A moment hierarchy for Fe₂₀ as a decagonal prism

All 20 sites are Fe³⁺ (s = 5/2). H = Σ J Sᵢ·Sⱼ over 30 bonds (model values, cm⁻¹):
J = 20 on the path 1–2–…–10, the path 11–12–…–20, 1–10, 11–20
J = 10 on 1–11, 2–12, 3–13, 4–14, 5–15, 6–16, 7–17, 8–18, 9–19, 10–20
It has 3.7×10¹⁵ states and 40 site symmetries. Enclose its ground-state energy E₀.

Bounds are rounded outwards (lower ones down, upper ones up). Gaps and percentages come from the printed bounds.

Luttinger–Tisza. The matrix J has det(x − J) = (x + 50)(x + 30)(x − 30)(x − 50)(x² − 500)⁴(x² − 40x − 100)²(x² + 40x − 100)². Its lowest eigenvalue is −50, so J + μ ⪰ 0 for μ = 50. Then H + ½Σ μSᵢ² is a sum of squares, and E₀ ≥ −½Σ μ s(s+1) = −½(20×50×8.75) ≥ −4375.0. With s² instead, unentangled states have ⟨H⟩ ≥ −3125.0.

Or split H into solvable pieces and their symmetry images, and add up the minima. S(A) sums the spins on the sites A:
  5 S₁·S(2,10,11) ≥ −5×(5/2)×(15/2 + 1) = −106.25 [20 images]
  5 S₁·S(2,10) ≥ −5×(5/2)×(5 + 1) = −75 [20 images]
Pairs in several pieces get their full J: 4×5 = 20 on 1–2; 2×5 = 10 on 1–11 (and pairs equivalent by symmetry). So E₀ ≥ −20×106.25 − 20×75 = −3625. Luttinger–Tisza's optimum would make 5 S₁·S(2,10,11) ≈ −131, below its minimum.

Matrix-product states of spin 0 keeping 10, 30, 100 and 300 multiplets (48 s) certify E₀ ≤ −3394.4, −3444.8, −3452.6 and −3453.09. From below, minimize ⟨H⟩ over moments that obey ⟨O†O⟩ ≥ 0 for O in a growing span of operators, and two commutator conditions that any ground state meets. Quadratics are Sᵢ·Sⱼ, Sᵢ×Sⱼ and the symmetric traceless tensors SᵢᵃSⱼᵇ (also with i = j). Gaps are relative to the best trial energy, −3453.09:
  the identity and the 20 spins, which is Luttinger–Tisza with the best μ (11 moments, <0.1 s): E₀ ≥ −4375.0, gap 27%
  + quadratics on the 30 bonds (92 moments, <0.1 s): E₀ ≥ −3476.9, gap 0.69%
  + quadratics on 70 pairs within distance 2 (248 moments, 0.2 s): E₀ ≥ −3470.0, gap 0.49%
  + quadratics on all 190 pairs (554 moments, 1 s): E₀ ≥ −3460.7, gap 0.22%
  + ⟨[H, Sᵢ·Sⱼ×Sₖ]⟩ = 0 (554 moments, 0.9 s): E₀ ≥ −3460.6, gap 0.22%
  + ⟨[O†, [H, O]]⟩ ≥ 0 (554 moments, 5 s): E₀ ≥ −3458.9, gap 0.17%
  + Sᵢ(Sⱼ·Sₖ) and Sᵢ·Sⱼ×Sₖ on connected sites (1433 moments, 10 s): E₀ ≥ −3454.01, gap 0.027%
So −172.701 ≤ E₀/20 ≤ −172.654. Entanglement gains at least −3125 + 3453.09 = 328.09 cm⁻¹, and the enclosure's width, 0.92, is 0.28% of that.

The quadratics gain 914.3 in reaching −3460.7. That bound falls to −3527.2 (7% of the gain lost) without Sᵢ·Sⱼ, falls to −4063.9 (66% of the gain lost) without Sᵢ×Sⱼ and barely changes without the tensors.

Uncertified mean ⟨Sᵢ·Sⱼ⟩ in the last relaxation (trial state in brackets), for 150 of the 190 pairs:
  distance 1: −7.03 (−7.03) on 20 pairs like 1–2, −6.43 (−6.43) on 10 pairs like 1–11
  distance 2: 5.81 (5.81) on 20 pairs like 1–3, 5.88 (5.88) on 20 pairs like 1–12
  distance 3: −5.54 (−5.54) on 20 pairs like 1–4, −5.68 (−5.68) on 20 pairs like 1–13
  distance 4: 5.33 (5.34) on 20 pairs like 1–5
  distance 5: −5.32 (−5.33) on 10 pairs like 1–6
  distance 6: 5.27 (5.28) on 10 pairs like 1–16
The pieces' gap of 5.0% arises as the trial state's unrounded correlations give 5 S₁·S(2,10,11) ≈ −102.4 against −106.25 and 5 S₁·S(2,10) ≈ −70.3 against −75.

With ⟨H⟩ at most the trial energy, quadratics and commutators certify that in any ground state ⟨Sᵢ·Sⱼ⟩, averaged over the 10 pairs like 1–11, is in [−6.52, −6.29], below the unentangled limit −6.25. Likewise S(S+1) ≤ 2.4, so the total spin is at most 1. As no loop is frustrated, Lieb–Mattis does better, and gives exactly 0.